The order of the levels of a Woods–Saxon model of the protons in ⁸²Se

In the continuum in three dimensions, H = −21∇² + V(r), in MeV and fm, with V(r) = −57/(1 + e^(1.5(r − 5.5))). The spin–orbit term −0.7(ℓ·s)V′/r is added, and so is the field of a uniformly charged ball of radius 5.5, which is 48/r outside it. The parameters are round model values. A level's label starts with its number of radial nodes plus one. In what order do the bound levels come, as 34 spin-½ particles fill them, and how short a proof does each step have?

Bounds are rounded outwards (lower ones down, upper ones up), and each staircase's heights away from the curve that it bounds, sometimes with an extra margin. Gaps between levels come from the printed numbers.

At a fixed energy ε, the reduced radial function obeys w″ = Qw, with Q = ℓ(ℓ + 1)/r² + (U − ε)/21 and U the whole potential. By Sturm's theorem its zeros count the sector's levels below ε, and raising Q can only remove zeros. So a staircase above Q can prove that one level is below ε, and a staircase below Q that the next is above. The table lists consecutive levels from a validated integration, leaving out the deepest, with the running number of states. It then gives the gap to the next level, between the middles of their intervals and relative to the lower one's binding energy, a separating ε, and the fewest steps found for the two staircases, with at most 60 each and round radii.

level | E between | states | gap | ε | steps
1p1/2 | −29.17 and −29.16 | 8 | 20% | −26 | 10 + 7
1d5/2 | −23.23 and −23.22 | 14 | 14% | −22 | 24 + 11
1d3/2 | −20.065 and −20.064 | 18 | 3.8% | – | none found
2s1/2 | −19.301 and −19.300 | 20 | 21% | −17 | 7 + 13
1f7/2 | −15.18 and −15.17 | 28 | 33% | −13 | 15 + 16
2p3/2 | −10.169 and −10.168 | 32 | 4.2% | – | none found
1f5/2 | −9.740 and −9.739 | 38 | 16% | – | none found
2p1/2 | −8.154 and −8.153 | 40 | 19% | – | none found
1g9/2 | −6.582 and −6.581 | 50 | 80% | −4 | 13 + 19
2d5/2 | −1.329 and −1.328 | 56 | – | – | –
In this model the 34 particles leave four places free in 1f5/2.

Three of these pairs of staircases are written out below. On a step of height ±k², let a be k times its length. Then y = w′/w becomes k(y + k tanh a)/(k + y tanh a) for +k², and k(y − k tan a)/(k + y tan a) for −k². w starts at zero, and the last step adds a zero if it's entered with y < −k. A wall is an infinitely high step, which starts w at zero or ends the count. Each row gives the radius where a step ends, its height (proved in interval arithmetic), a, the new y and the zeros so far. The proof itself uses unrounded a and y.

For 1p1/2 < −26, ℓ = 1 and ℓ·s = −1, and a staircase above Q must give at least one zero:
r | height | a | y | zeros
0.73 | wall | – | ∞ | 0
1.35 | 2.902 | 1.056 | 2.172 | 0
1.95 | 0.242 | 0.2952 | 1.021 | 0
2.55 | −0.332 | 0.3457 | 0.4964 | 0
3.9 | −0.544 | 0.9957 | −0.3148 | 0
4.4 | −0.357 | 0.2987 | −0.5953 | 0
4.8 | −0.106 | 0.1302 | −0.8389 | 0
5.3 | 0.312 | 0.2793 | −1.162 | 0
6.4 | 1.159 | 1.184 | −2.555 | 0
∞ | 1.509 | – | k ≈ 1.228 | 1

For 1d5/2 > −26, ℓ = 2 and ℓ·s = 1, and a staircase below Q must give no zeros:
r | height | a | y | zeros
1.8 | 0.981 | 1.783 | 1.048 | 0
2.45 | 0.121 | 0.2261 | 0.6740 | 0
3 | −0.207 | 0.2502 | 0.4045 | 0
4.8 | −0.393 | 1.128 | −0.3890 | 0
5.4 | −0.162 | 0.2415 | −0.6406 | 0
6.1 | 0.276 | 0.3677 | −0.7985 | 0
∞ | 0.893 | – | k ≈ 0.9450 | 0

For 2s1/2 < −17, ℓ = 0 and ℓ·s = 0, and a staircase above Q must give at least two zeros:
r | height | a | y | zeros
3 | −1.28 | 3.394 | 4.385 | 1
4.1 | −1.1 | 1.154 | 0.1934 | 1
4.6 | −0.86 | 0.4637 | −0.2448 | 1
5 | −0.58 | 0.3046 | −0.5387 | 1
5.5 | −0.13 | 0.1803 | −0.8307 | 1
6.1 | 0.4 | 0.3795 | −1.147 | 1
∞ | 1.06 | – | k ≈ 1.030 | 2

For 1f7/2 > −17, ℓ = 3 and ℓ·s = 3/2, and a staircase below Q must give no zeros:
r | height | a | y | zeros
1.95 | 1.85 | 2.652 | 1.374 | 0
2.45 | 0.686 | 0.4141 | 1.029 | 0
2.8 | 0.216 | 0.1627 | 0.8136 | 0
3.1 | −0.063 | 0.07530 | 0.6385 | 0
3.4 | −0.261 | 0.1533 | 0.4691 | 0
3.7 | −0.397 | 0.1890 | 0.3051 | 0
4.8 | −0.497 | 0.7755 | −0.2711 | 0
5.1 | −0.387 | 0.1866 | −0.4234 | 0
5.4 | −0.229 | 0.1436 | −0.5648 | 0
5.7 | −0.012 | 0.03286 | −0.6844 | 0
6 | 0.241 | 0.1473 | −0.7694 | 0
6.4 | 0.497 | 0.2820 | −0.8223 | 0
∞ | 0.791 | – | k ≈ 0.8894 | 0

For 1f7/2 < −13, ℓ = 3 and ℓ·s = 3/2, and a staircase above Q must give at least one zero:
r | height | a | y | zeros
1.35 | wall | – | ∞ | 0
1.95 | 5.1 | 1.355 | 2.580 | 0
2.35 | 1.661 | 0.5155 | 1.637 | 0
2.7 | 0.672 | 0.2869 | 1.198 | 0
3 | 0.142 | 0.1130 | 0.9134 | 0
3.3 | −0.169 | 0.1233 | 0.6762 | 0
3.6 | −0.392 | 0.1878 | 0.4623 | 0
3.9 | −0.547 | 0.2219 | 0.2590 | 0
4.6 | −0.643 | 0.5613 | −0.2038 | 0
4.9 | −0.531 | 0.2186 | −0.3900 | 0
5.2 | −0.352 | 0.1780 | −0.5633 | 0
5.5 | −0.12 | 0.1039 | −0.7219 | 0
5.8 | 0.138 | 0.1114 | −0.8678 | 0
6.3 | 0.536 | 0.3661 | −1.046 | 0
∞ | 1.022 | – | k ≈ 1.011 | 1

For 2p3/2 > −13, ℓ = 1 and ℓ·s = 1/2, and a staircase below Q must give at most one zero:
r | height | a | y | zeros
0.6 | 4.08 | 1.212 | 2.413 | 0
0.9 | 0.99 | 0.2985 | 1.586 | 0
1.2 | −0.1 | 0.09487 | 1.053 | 0
1.5 | −0.6 | 0.2324 | 0.6582 | 0
1.8 | −0.87 | 0.2798 | 0.3244 | 0
2.1 | −1.04 | 0.3059 | 0.002044 | 0
2.45 | −1.16 | 0.3770 | −0.4240 | 0
4.4 | −1.29 | 2.215 | 0.7272 | 1
4.7 | −1.11 | 0.3161 | 0.3122 | 1
5 | −0.96 | 0.2939 | 0.01423 | 1
5.3 | −0.76 | 0.2615 | −0.2182 | 1
5.6 | −0.51 | 0.2142 | −0.4001 | 1
5.9 | −0.23 | 0.1439 | −0.5342 | 1
6.2 | 0.04 | 0.06000 | −0.6217 | 1
6.8 | 0.29 | 0.3231 | −0.7093 | 1
∞ | 0.61 | – | k ≈ 0.7810 | 1